A ladder of bounds on the lowest ¹A₁′, ³E′ and ¹E′ levels of two electrons on charges 3/2, 1, 1 and 1 (centred triangle, R = 2 bohr)

Two electrons move in the continuum around fixed point charges: X(2), X(3) and X(4) form an equilateral triangle, at a distance R from X(1) at its centre, where R = 2. In atomic units Ĥ = h₁ + h₂ + 1/r₁₂, with h = −∇²/2 − (3/2)/r_X(1) − 1/r_X(2) − 1/r_X(3) − 1/r_X(4). Energies omit the Coulomb energy among the centres, 3·(3/2)/2 + 3·1/3.464 ≈ 3.116. The point group is D3h, with X(1) at (0, 0, 0), X(2) at (2.00, 0, 0), X(3) at (−1.00, 1.73, 0) and X(4) at (−1.00, −1.73, 0). In each of the sectors ¹A₁′ (totally symmetric), ³E′ (transforming like x) and ¹E′, the levels are E₀ ≤ E₁ ≤ …, with each multiplet counted once. Enclose E₀.

Bounds are rounded outwards (lower ones and ρ down, upper ones up). Percentage gaps come from the printed numbers.

The simplest bound unites the centres. With the hydrogen-like g_A = −∇²/2 − 4.5/r_A, h = (1/3)g_X(1) + (2/9)g_X(2) + (2/9)g_X(3) + (2/9)g_X(4), so dropping the repulsion and filling each g's shells gives at least −20.25 for singlets (1s²) and −12.65625 for triplets (1s 2s). The states of h below −0.455 are counted by the eigenvalues above 1 of its Birman–Schwinger kernel. Expanding that in 1540 Sturmians, with a bound on the rest, shows that eigenvalue number 31 is at most 0.975, so there are only 30: 7×a₁′ + 6×e′ + 4×a₂″ + 3×e″ + a₂′. Gaussian orbitals |i⟩ approximate those, and a₁′ + 2×e′ + e″ more allow for correlation. Bounds on their residuals prove h ≥ Σ eᵢ|i⟩⟨i| − 0.455(1 − P), where P projects on all 37. These are the main ones used below, with their radius about the centre of charge, their mean inverse distance from each kind of centre (which shows where they sit) and their e:

orbital | √⟨r²⟩ | ⟨1/r_X(1)⟩ | ⟨1/r_X(2)⟩ | e
1a₁′ | 1.14 | 1.50 | 0.51 | −2.6337
1e′ | 2.13 | 0.56 | 0.60 | −1.7544
2a₁′ | 2.42 | 0.75 | 0.55 | −1.5012
2e′ | 2.7 | 0.44 | 0.43 | −1.0979
3a₁′ | 3.1 | 0.39 | 0.36 | −0.9648
3e′ | 4.0 | 0.35 | 0.31 | −0.8495
4e′ | 4.8 | 0.27 | 0.27 | −0.6255

¹A₁′ has 8·9/2 (a₁′⊗a₁′) + 8·9/2 (e′⊗e′) + 4·5/2 (a₂″⊗a₂″) + 4·5/2 (e″⊗e″) + 1·2/2 (a₂′⊗a₂′) = 93 configurations. ³E′ has 8·8 (a₁′⊗e′) + 8·7/2 (e′⊗e′) + 8·1 (e′⊗a₂′) + 4·4 (a₂″⊗e″) + 4·3/2 (e″⊗e″) = 122 configurations. ¹E′ has 8·8 (a₁′⊗e′) + 8·9/2 (e′⊗e′) + 8·1 (e′⊗a₂′) + 4·4 (a₂″⊗e″) + 4·5/2 (e″⊗e″) = 134 configurations. Without repulsion a configuration has its bare energy, the sum of its e. A state with an electron outside P is only known to lie above −2.6337 − 0.455 = −3.0887, a ceiling on every bound from these orbitals. Bazley's projection restores part of the repulsion: by Cauchy–Schwarz, 1/r₁₂ is at least the operator that is (Q r₁₂ Q)⁻¹ on a set Q of configurations and 0 elsewhere, so that replacement lowers every level.

Alone in Q, a configuration is lifted by 1/⟨r₁₂⟩, which is less than its true ⟨1/r₁₂⟩, while the others stay at their bare energies. The lowest few are:

sector | configuration | bare | ⟨r₁₂⟩ | bare + 1/⟨r₁₂⟩ | ⟨1/r₁₂⟩
¹A₁′ | (1a₁′)² | −2.6337 − 2.6337 = −5.2674 | 1.446 | −4.58 | 0.937
¹A₁′ | 1a₁′ 2a₁′ | −2.6337 − 1.5012 = −4.1349 | 2.394 | −3.72 | 0.643
¹A₁′ | 1a₁′ 3a₁′ | −2.6337 − 0.9648 = −3.5985 | 3.130 | −3.28 | 0.387
¹A₁′ | (1e′)² | −1.7544 − 1.7544 = −3.5088 | 2.414 | −3.09 | 0.619
³E′ | 1a₁′ 1e′ | −2.6337 − 1.7544 = −4.3881 | 2.436 | −3.98 | 0.471
³E′ | 1a₁′ 2e′ | −2.6337 − 1.0979 = −3.7316 | 2.801 | −3.37 | 0.414
³E′ | 1a₁′ 3e′ | −2.6337 − 0.8495 = −3.4832 | 3.938 | −3.23 | 0.311
³E′ | 1a₁′ 4e′ | −2.6337 − 0.6255 = −3.2592 | 4.625 | −3.04 | 0.260
¹E′ | 1a₁′ 1e′ | −2.6337 − 1.7544 = −4.3881 | 2.069 | −3.90 | 0.611
¹E′ | 1a₁′ 2e′ | −2.6337 − 1.0979 = −3.7316 | 2.748 | −3.37 | 0.454
¹E′ | (1e′)² | −1.7544 − 1.7544 = −3.5088 | 2.761 | −3.15 | 0.491
¹E′ | 1a₁′ 3e′ | −2.6337 − 0.8495 = −3.4832 | 3.895 | −3.23 | 0.355

With Q made of all configurations of the lowest orbitals (20 s in all), each sector's first two levels are bounded as follows:

orbitals | size of Q in ¹A₁′ | E₀ ≥ | E₁ ≥ | size of Q in ³E′ | E₀ ≥ | E₁ ≥ | size of Q in ¹E′ | E₀ ≥ | E₁ ≥
1 | 1 | −4.5759 | −4.1349 | 0 | −4.3881 | −3.7316 | 0 | −4.3881 | −3.7316
3 | 2 | −4.5662 | −4.1349 | 1 | −3.9777 | −3.7316 | 2 | −3.9001 | −3.7316
4 | 4 | −4.5397 | −3.6435 | 2 | −3.9685 | −3.7316 | 3 | −3.8995 | −3.7316
5 | 5 | −4.5371 | −3.6435 | 2 | −3.9685 | −3.7316 | 3 | −3.8995 | −3.7316
8 | 10 | −4.5346 | −3.6431 | 7 | −3.9656 | −3.4832 | 9 | −3.8942 | −3.4832
13 | 18 | −4.5286 | −3.6308 | 16 | −3.9571 | −3.3713 | 20 | −3.8810 | −3.3647
18 | 30 | −4.5258 | −3.6274 | 32 | −3.9564 | −3.3662 | 37 | −3.8799 | −3.3601
30 | 66 | −4.5224 | −3.6225 | 78 | −3.9537 | −3.3632 | 87 | −3.8753 | −3.3571
33 | 81 | −4.5110 | −3.6095 | 99 | −3.9524 | −3.3577 | 109 | −3.8731 | −3.3517
37 | 93 | −4.5045 | −3.6036 | 122 | −3.9466 | −3.3560 | 134 | −3.8627 | −3.3508

For a normalized ψ of K symmetrized correlated Gaussians, λ = ⟨Ĥ⟩ is an upper bound and r = (Ĥ − λ)ψ is the residual. If λ < ρ ≤ E₁, then (Ĥ − E₀)(Ĥ − ρ) ≥ 0, which gives Temple's E₀ ≥ λ − ‖r‖²/(ρ − λ). Even with half its kinetic energy, h is certified to stay above −4.1. So with T the electrons' kinetic energy and any s > 0, Ĥ + c ≥ (T + s)/2 for c = 8.2 + s/2. Dividing the product by Ĥ + c discounts the residual's short wavelengths, and gives the weighted bound E₀ ≥ λ − μ(ρ + c)/(ρ − λ) for a certified μ ≥ 2⟨r|(T + s)⁻¹|r⟩. Both norms are rounded up far enough to cover the rounding of λ.

¹A₁′ has ρ = −3.604, s = 2 and c = 9.2:

K | λ | ‖r‖² | μ | Temple's bound | weighted bound | seconds
2 | −4.389 | 2.20 | 0.130 | −7.20 | −5.316 | 0.1
4 | −4.436 | 1.60 | 0.0526 | −6.36 | −4.790 | 0.2
8 | −4.453 | 1.09 | 0.0164 | −5.74 | −4.562 | 0.5
16 | −4.4600 | 0.477 | 0.00271 | −5.018 | −4.4778 | 1.3
32 | −4.46096 | 0.220 | 0.000381 | −4.718 | −4.46345 | 3.6
64 | −4.461100 | 0.0871 | 3.25×10⁻⁵ | −4.563 | −4.461313 | 12
128 | −4.4611120 | 0.0358 | 3.22×10⁻⁶ | −4.5029 | −4.4611331 | 41

In the last row ρ − λ = 0.8571120, so the weighted bound subtracts 3.22×10⁻⁶·5.596/0.8571120 ≤ 0.0000211.

³E′ has ρ = −3.356, s = 2 and c = 9.2:

K | λ | ‖r‖² | μ | Temple's bound | weighted bound | seconds
2 | −3.820 | 1.79 | 0.171 | −7.68 | −5.974 | 0.08
4 | −3.897 | 1.32 | 0.0622 | −6.34 | −4.569 | 0.2
8 | −3.927 | 0.921 | 0.0198 | −5.54 | −4.130 | 0.4
16 | −3.9349 | 0.543 | 0.00537 | −4.873 | −3.9892 | 1.3
32 | −3.93722 | 0.219 | 0.000852 | −4.315 | −3.94579 | 3.0
64 | −3.93752 | 0.122 | 0.000108 | −4.148 | −3.93861 | 10
128 | −3.937562 | 0.0462 | 1.20×10⁻⁵ | −4.0171 | −3.937683 | 39

In the last row ρ − λ = 0.581562, so the weighted bound subtracts 1.20×10⁻⁵·5.844/0.581562 ≤ 0.000121.

¹E′ has ρ = −3.351, s = 2 and c = 9.2:

K | λ | ‖r‖² | μ | Temple's bound | weighted bound | seconds
2 | −3.729 | 1.99 | 0.173 | −9.00 | −6.406 | 0.09
4 | −3.806 | 1.44 | 0.0637 | −6.98 | −4.625 | 0.2
8 | −3.829 | 0.955 | 0.0253 | −5.83 | −4.139 | 0.4
16 | −3.8411 | 0.657 | 0.00649 | −5.19 | −3.9186 | 1.0
32 | −3.8436 | 0.295 | 0.00102 | −4.443 | −3.8558 | 2.8
64 | −3.84398 | 0.136 | 0.000137 | −4.120 | −3.84561 | 9.8
128 | −3.844034 | 0.0470 | 1.40×10⁻⁵ | −3.9394 | −3.844201 | 37

In the last row ρ − λ = 0.493034, so the weighted bound subtracts 1.40×10⁻⁵·5.849/0.493034 ≤ 0.000167.

Here are the lower bounds together. In brackets is each one's gap to the best upper bound, relative to the ionization energy (the ion's ground energy, from a separate trial function, less this level's upper bound: −2.633 + 4.461 = 1.828 for ¹A₁′, −2.633 + 3.937 = 1.304 for ³E′, −2.633 + 3.844 = 1.211 for ¹E′).

method | ¹A₁′ | ³E′ | ¹E′
united centres | −20.25 (864%) | −12.657 (669%) | −20.25 (1355%)
bare | −5.2674 (44%) | −4.3881 (35%) | −4.3881 (45%)
Bazley, one configuration | −4.5759 (6.3%) | −3.9777 (3.1%) | −3.9048 (5.0%)
Bazley, 37 orbitals | −4.5045 (2.4%) | −3.9466 (0.69%) | −3.8627 (1.5%)
Temple | −4.5029 (2.3%) | −4.0171 (6.1%) | −3.9394 (7.9%)
weighted | −4.4611331 (0.0012%) | −3.937683 (0.0093%) | −3.844201 (0.014%)
E₀ ∈ | [−4.4611331, −4.4611120] | [−3.937683, −3.937562] | [−3.844201, −3.844034]

³E′ − ¹A₁′ is in [0.5234290, 0.5235711], and the first row whose bound on ³E′ proves that order is "bare". ¹E′ − ¹A₁′ is in [0.6169110, 0.6170991], and the first row whose bound on ¹E′ proves that order is "bare". Adding at least 3.116 for the centres puts ¹A₁′ above −1.346, at least 0.279 above separated centres with one 1s electron on a charge 3/2 and one 1s electron on a charge 1 (−9/8 − 1/2 = −1.625). Adding at least 3.116 for the centres puts ³E′ above −0.822, at least 0.803 above separated centres with one 1s electron on a charge 3/2 and one 1s electron on a charge 1. The lowest triplet is ³E′, as the same methods give ³A₁′ ≥ −3.7187, ³A₂″ ≥ −3.5695, ³E″ ≥ −3.2366 and at least −3.1665 in every other sector. The last trial functions have these means, which are not bounds (Σ runs over the electrons, and equivalent centres are averaged):

state | kinetic energy | r₁₂ | 1/r₁₂ | Σ1/r_X(1) | Σ1/r_X(2)
¹A₁′ | 1.693 | 1.88 | 0.688 | 2.473 | 1.044
³E′ | 1.843 | 2.67 | 0.426 | 1.927 | 1.106
¹E′ | 1.932 | 2.47 | 0.485 | 1.990 | 1.092